9 repelling beads joined by 13 springs

Classical beads a to i move in three dimensions. Each of the springs ab, ag, bc, bd, bi, cd, ch, de, ef, eh, ei, fg, hi has the energy r²/2, and each of the 36 pairs of beads adds −ln r, r being their distance. Springs can cross. Enclose the lowest energy E₀.

Bounds are rounded outwards (lower ones down, upper ones up), the best c down, and energies in other dimensions up. Gaps come from the printed bounds.

For any w > 0, −ln r ≥ m(w) − wr²/2 with m = (1 + ln w)/2, and equality at w = 1/r². Giving each pair a weight w leaves Σ m(w) plus a quadratic form in the positions, with the matrix Ω = L − L(w), where L is the springs' graph Laplacian and L(w) that of the weights. So Ω ⪰ 0 proves E₀ ≥ Σ m(w).

Equal weights. The degrees are 2, 4, 3, 3, 4, 2, 2, 3, 3, and det(λ − L) = λ(λ − 3)(λ³ − 10λ² + 27λ − 15)(λ⁴ − 13λ³ + 59λ² − 110λ + 71). Its lowest nonzero root, 0.7466, must cover the eigenvalue 9w of L(w), so w = 0.08295 (rounded down) and E₀ ≥ −26.82.

Paths. There are 13, 15, 8 pairs at graph distances D = 1, 2, 3. Try w = c/D². By Cauchy–Schwarz a pair's r² is at most D times the sum of r² along a shortest path, so it loads each spring there by c/D, shared equally among such paths. The loads, divided by c, are
ab ef: 1 + 4/2 + 4/3 = 4.3333
bi de: 1 + 3/2 + (5/3)/3 = 3.0556
ag fg: 1 + 2/2 + (8/3)/3 = 2.8889
bc eh: 1 + 2/2 + (3/2)/3 = 2.5
bd ei: 1 + 2/2 + (7/6)/3 = 2.3889
ch: 1 + 2/2 + 1/3 = 2.3333
cd hi: 1 + 1/2 + (1/2)/3 = 1.6667
Loads up to 1 keep Ω ⪰ 0, so c ≈ 0.2308. The unrounded c gives m ≈ −0.2332, −0.9263, −1.3318 and E₀ ≥ −27.59. Testing Ω directly allows c = 0.3426, for −20.47.

Free weights. E is convex in the Gram matrix of the beads, so its minimum in 8 dimensions is easy to find, and its unrounded distances give the best w, here rounded down.
pairs | D | r | w | m
ab ef | 1 | 2.343 | 0.182 | −0.35187
ag fg | 1 | 1.646 | 0.369 | 0.00152
bc eh | 1 | 1.648 | 0.368 | 0.00016
bd ei | 1 | 1.274 | 0.616 | 0.25775
bi de | 1 | 1.729 | 0.334 | −0.04831
cd hi | 1 | 1.134 | 0.777 | 0.37384
ch | 1 | 1.543 | 0.42 | 0.06625
ac fh | 2 | 3.970 | 0.0634 | −0.87915
ad fi | 2 | 3.247 | 0.0948 | −0.67799
af | 2 | 2.445 | 0.167 | −0.39488
ai df | 2 | 3.490 | 0.0821 | −0.74991
be | 2 | 1.962 | 0.259 | −0.17546
bg eg | 2 | 3.570 | 0.0784 | −0.77297
bh ce | 2 | 2.335 | 0.183 | −0.34913
ci dh | 2 | 1.850 | 0.292 | −0.11550
di | 2 | 1.900 | 0.276 | −0.14368
ae bf | 3 | 3.207 | 0.0972 | −0.66549
ah cf | 3 | 4.375 | 0.0522 | −0.97634
cg gh | 3 | 5.081 | 0.0387 | −1.12596
dg gi | 3 | 4.205 | 0.0565 | −0.93676
Ω has the diagonal 0.892, 1.882, 0.806, 0.472, 1.882, 0.892, 0.915, 0.806, 0.472, and exact elimination finds only the positive pivots 0.892, 1.13, 0.510, 0.100, 0.485, 0.01, 0.001, 0.007. So E₀ ≥ −14.680. Weights of 14 digits (<0.01 s) give −14.662072, and with the best of 150 descents in 3D,
−14.662072 ≤ E₀ ≤ −14.662071.

Relative to the spring energy, which the virial theorem fixes at 18, the gap is 68% with equal weights, 72% with paths, 32% with the best c and under 0.0001% with free weights. The relaxed optimum spans 3 dimensions (numerically), with Σx² = 27.1, 6.36, 1.55 along its principal axes. The best energies found in 1D (−8.6652) and in 2D (−14.2178) obey the same bound.